Exact dimer ground states of a spin-½ chain with two dimers per cell

Each cell n ∈ ℤ has spins aₙ, bₙ, cₙ and dₙ of length ½ (ħ = 1), in that order. With Tₙ = aₙ + bₙ and Uₙ = cₙ + dₙ,

H = D + λV, D = Σₙ [0.5 Tₙ² + Uₙ²], V = Σₙ [cₙ·Tₙ₊₁ − cₙ·Tₙ + dₙ·Tₙ + aₙ·Uₙ].

Singlets on these dimers have energy 0. Bracket the range −λ₋ ≤ λ ≤ λ₊ in which no state is lower.

Bounds are rounded outwards (lower ones down, upper ones up), but values after ≈ are rounded to the nearest. Percentages come from the printed bounds.

If C is a spin, or a sum of spins, outside a dimer of total spin T, and has length at most ℓ, then −r T²/2 ≤ C·T ≤ ℓ T²/2, with r = 1 for ℓ = ½ and ℓ + 1 otherwise, the triplet being the worst case. H ≥ 0 as long as each dimer's term in D pays for its terms in λV.

For λ > 0, the terms of V, grouped by dimer, obey (cₙ₋₁ + dₙ)·Tₙ − cₙ·Tₙ ≥ −(2 + 1/2) Tₙ²/2 and aₙ·Uₙ ≥ −Uₙ²/2, so λ₊ ≥ 2/5. H is also the sum of the translates of

0.5 T₂² + 0.375 U₁² + 0.625 U₂² + λ[c₁·T₂ − c₂·T₂ + d₂·T₂ + a₂·U₂],

which on c₁…d₂ first turns negative at |λ| = 0.8634 for total spin 0, 0.7110 for 1 and 1.4872 for 2 (and no sooner for any other), so λ₊ ≥ 0.711.

Any state with ⟨λV⟩ < 0 wins once |λ| > ⟨D⟩/|⟨V⟩|. Trial states that gained little or nothing are left out. As a product state that repeats every two cells, couple a₁ + c₁ (spin 1) with d₁ to total spin ½, pointing up, so that, for example, ⟨a₁·d₁⟩ = −1/2, ⟨aᶻ₁⟩ = 1/3 and ⟨dᶻ₁⟩ = −1/6; likewise a₂ + c₂ with d₂, pointing down; point b₁ up and b₂ down. Per cell this has ⟨D⟩ = 17/12 and ⟨V⟩ = −55/36, so λ₊ ≤ 51/55 ≈ 0.9273. The best state of a finite run, with singlets elsewhere, gives λ₊ ≤ 0.9198 on c₁…d₂ (total spin 1), 0.8440 on a₁…d₂ (0), 0.8058 on c₁…d₃ (0) and 0.7998 on a₁…d₃ (0). Matrix-product states of bond dimension χ give λ₊ ≤ 1.7560/2.2722 ≤ 0.7729 (χ = 4), 1.6375/2.1781 ≤ 0.7519 (χ = 8) and 1.6133/2.1515 ≤ 0.7499 (χ = 16). The shares printed above for c₁…d₂ are rounded, so its optimized bound below is higher. Sharing each term among its copies in a cluster, equally or optimally, gives these lower bounds on λ₊:

best cluster tried of each length | equal shares | optimized | short of 0.7499 by | time
c₁…d₂ | 0.691 | 0.712 | 5.1% | 0.03 s
a₁…c₂ | 0.712 | 0.716 | 4.5% | 0.04 s
a₁…d₂ | 0.686 | 0.716 | 4.5% | 0.07 s
c₁…c₃ | 0.588 | 0.727 | 3.1% | 0.1 s
a₁…b₃ | 0.663 | 0.739 | 1.5% | 0.2 s
a₁…c₃ | 0.727 | 0.7414 | 1.1% | 0.9 s
a₁…d₃ | 0.694 | 0.7436 | 0.84% | 4 s

So 0.7436 ≤ λ₊ ≤ 0.7499. The lower bound comes from the row a₁…d₃, and the upper from the state with χ = 16, by separate certificates that are not printed.

For λ < 0, the terms of −V, grouped by dimer, obey cₙ·Tₙ − (cₙ₋₁ + dₙ)·Tₙ ≥ −(1 + 1) Tₙ²/2 and −aₙ·Uₙ ≥ −(1/2) Uₙ²/2, so λ₋ ≥ 1/2. H is also the sum of the translates of

0.5 T₂² + 0.25 U₁² + 0.75 U₂² + λ[c₁·T₂ − c₂·T₂ + d₂·T₂ + a₂·U₂],

which on c₁…d₂ first turns negative at |λ| = 2.5791 for total spin 0, 0.91597 for 1, 1.1446 for 2 and 3.0000 for 3, so λ₋ ≥ 0.915.

As a product state that repeats every two cells, couple b₁ + d₁ (spin 1) with c₁ to total spin ½, pointing up, so that, for example, ⟨b₁·c₁⟩ = −1/2, ⟨bᶻ₁⟩ = 1/3 and ⟨cᶻ₁⟩ = −1/6; likewise b₂ + d₂ with c₂, pointing down; point a₁ up and a₂ down. Per cell this has ⟨D⟩ = 17/12 and ⟨V⟩ = 11/9, so λ₋ ≤ 51/44 ≈ 1.1591. Finite runs give λ₋ ≤ 1.1044 on c₁…d₂ (total spin 1), 1.0708 on a₁…d₂ (1), 1.0182 on c₁…d₃ (0) and 1.0107 on a₁…d₃ (0). Matrix-product states give λ₋ ≤ 1.4933/1.4946 ≤ 0.9992 (χ = 4), 1.3947/1.4222 ≤ 0.9807 (χ = 8) and 1.3609/1.3948 ≤ 0.9757 (χ = 16). The shares printed above for c₁…d₂ are rounded, so its optimized bound below is higher. Clusters give these lower bounds on λ₋:

best cluster tried of each length | equal shares | optimized | short of 0.9757 by | time
c₁…d₂ | 0.865 | 0.918 | 5.9% | 0.03 s
a₁…c₂ | 0.762 | 0.931 | 4.6% | 0.03 s
a₁…d₂ | 0.868 | 0.934 | 4.3% | 0.06 s
c₁…c₃ | 0.778 | 0.939 | 3.8% | 0.07 s
a₁…b₃ | 0.825 | 0.960 | 1.6% | 0.2 s
d₁…b₄ | 0.825 | 0.960 | 1.6% | 0.7 s
a₁…d₃ | 0.894 | 0.9657 | 1.0% | 4 s

So 0.9657 ≤ λ₋ ≤ 0.9757. The lower bound comes from the row a₁…d₃, and the upper from the state with χ = 16, by separate certificates that are not printed.